The ground-state spin of Fe₇ as a sulfide-bridged trigonal prism with one end capped

Sites 1, 5, 6, 7 are Fe²⁺ (s = 2); sites 2, 3, 4 are Fe³⁺ (s = 5/2). H = Σ J Sᵢ·Sⱼ over 12 bonds (model values, cm⁻¹):
J = 200 on 2–3, 2–4, 3–4
J = 150 on 1–2, 1–3, 1–4
J = 100 on 2–5, 3–6, 4–7
J = 50 on 5–6, 5–7, 6–7
Without diagonalizing, which total spin from 1/2 to 31/2 has the least energy E(S)? M is the total Sᶻ.

Bounds are rounded outwards (lower ones down, upper ones up). Differences and the percentage come from the printed bounds.

Lieb–Mattis fails on the loop 1–2–3–1, with its 3 antiferromagnetic bonds. A best collinear state turns 3, 4, 5 down and frustrates 1–2, 3–4, 6–7, for an energy −8100 + 2×2200 = −3700 and |M| = 3/2.

S(A) sums the spins on the sites A, and a ⊗ b → c gives the sizes of two spins and of their sum. In a coupled state Sᵢ acts as gᵢS(A) (projection theorem), with g = 1 at first. Joining A to B adds the energy K times the product S(A)·S(B), where K = Σ J gᵢgⱼ over the bonds between them:
  Align S(1,5) to 4: g = 1/2.
  Align S(3,7) to 9/2: g = 4/9 for s = 2 and 5/9 for s = 5/2.
  Align S(4,6) to 9/2: g = 4/9 for s = 2 and 5/9 for s = 5/2.
  S(3,7) with S(4,6), 9/2 ⊗ 9/2 → 0: product (0 − 24.75 − 24.75)/2 = −24.75, K = 200×(5/9)×(5/9) + 2×100×(4/9)×(5/9) + 50×(4/9)×(4/9) = 9800/81, energy −26950/9.
  S(1,5) with S₂, 4 ⊗ 5/2 → 3/2: product (3.75 − 20 − 8.75)/2 = −12.5, K = 150×(1/2) + 100×(1/2) = 125, energy −1562.5.
So min E ≤ −26950/9 − 1562.5 = −82025/18, with S = 3/2 carried by S(1,2,5). A matrix-product state certifies E(3/2) ≤ −4797.5. Any sector with a lower bound above that is out.

Split H − 375M into solvable pieces, whose minima add up to a lower bound. M′ is a piece's own M:
  100 S₂·S₅ − 150M′ is least at 5/2 ⊗ 2 → 1/2: 100×(−7) − 150×(1/2) = −775; likewise S₃·S₆ and S₄·S₇
  25 S(2,3,4)² is least at spin 1/2: 25×0.75 = 18.75
  25 S(5,6,7)² − 225M′ is least at spin 4: 25×20 − 225×4 = −400
  75 S(1,2,3,4)² − 225M′ is least at spin 1/2: 75×0.75 − 225×(1/2) = −56.25
Bonds in several pieces get their full J: 150 + 50 = 200 on 2–3 (and bonds equivalent by symmetry). The pieces' fields total 225 on 1; 225 + 150 = 375 on 2…7. The field missing on single spins costs at most 150×2 = 300. Subtract the squares' s(s+1) terms, 3525. The sum is −3×775 + 18.75 − 400 − 56.25 − 300 − 3525 = −6587.5, so at M = S, E(S) ≥ −6587.5 + 375S. That reaches −4797.5 at S ≈ 4.77, and excludes S ≥ 11/2.

A moment bound minimizes ⟨H⟩ requiring only ⟨O†O⟩ ≥ 0 for spin polynomials O of a given degree (at degree 3, scalars and vectors on connected sites), and that S² acts as S(S+1) in the moments used. Optimality adds two facts about a sector's lowest state: ⟨[H, Sᵢ·Sⱼ×Sₖ]⟩ = 0, and ⟨[O, [H, O]]⟩ ≥ 0 for O = Σ c Sᵢ·Sⱼ. Certified bounds on E(S) (costs are for S = 3/2), with a dash where one wasn't run:
S | multiplets | degree 1 (6 moments, <0.1 s) ≥ | degree 2 (56, <0.1 s) ≥ | + optimality (56, 0.1 s) ≥ | + degree 3 (286, 0.4 s) ≥ | trial ≤
1/2 | 674 | −5551.9 | −4876.4 | −4853.7 | −4789.5 | −4777.0
3/2 | 1250 | −5550.0 | −4883.4 | −4867.6 | −4811.0 | −4797.5
5/2 | 1650 | −5464.7 | −4797.1 | −4773.2 | −4719.4 | −4689.4
7/2 | 1835 | −5298.0 | −4604.7 | – | – | –
9/2 | 1812 | −5047.9 | −4326.9 | – | – | –
The spins not listed are already excluded.

Degree 1 removes none; degree 2 removes S = 5/2, 7/2 and 9/2; optimality removes none; degree 3 removes S = 1/2. E(3/2) is enclosed to 13.5 cm⁻¹ (0.28% of 4797.5). So the ground state has S = 3/2, as the collinear state suggests. The lowest level of another spin lies between −4789.5 + 4797.5 = 8 and −4777 + 4811 = 34 cm⁻¹ higher.

Uncertified mean ⟨Sᶻᵢ⟩ at M = S = 3/2 in the last relaxation (trial state in brackets): 1.64 (1.65) on {1}, −0.36 (−0.35) on {2,3,4}, 0.31 (0.30) on {5,6,7}. Over all sites they add up to M, apart from rounding.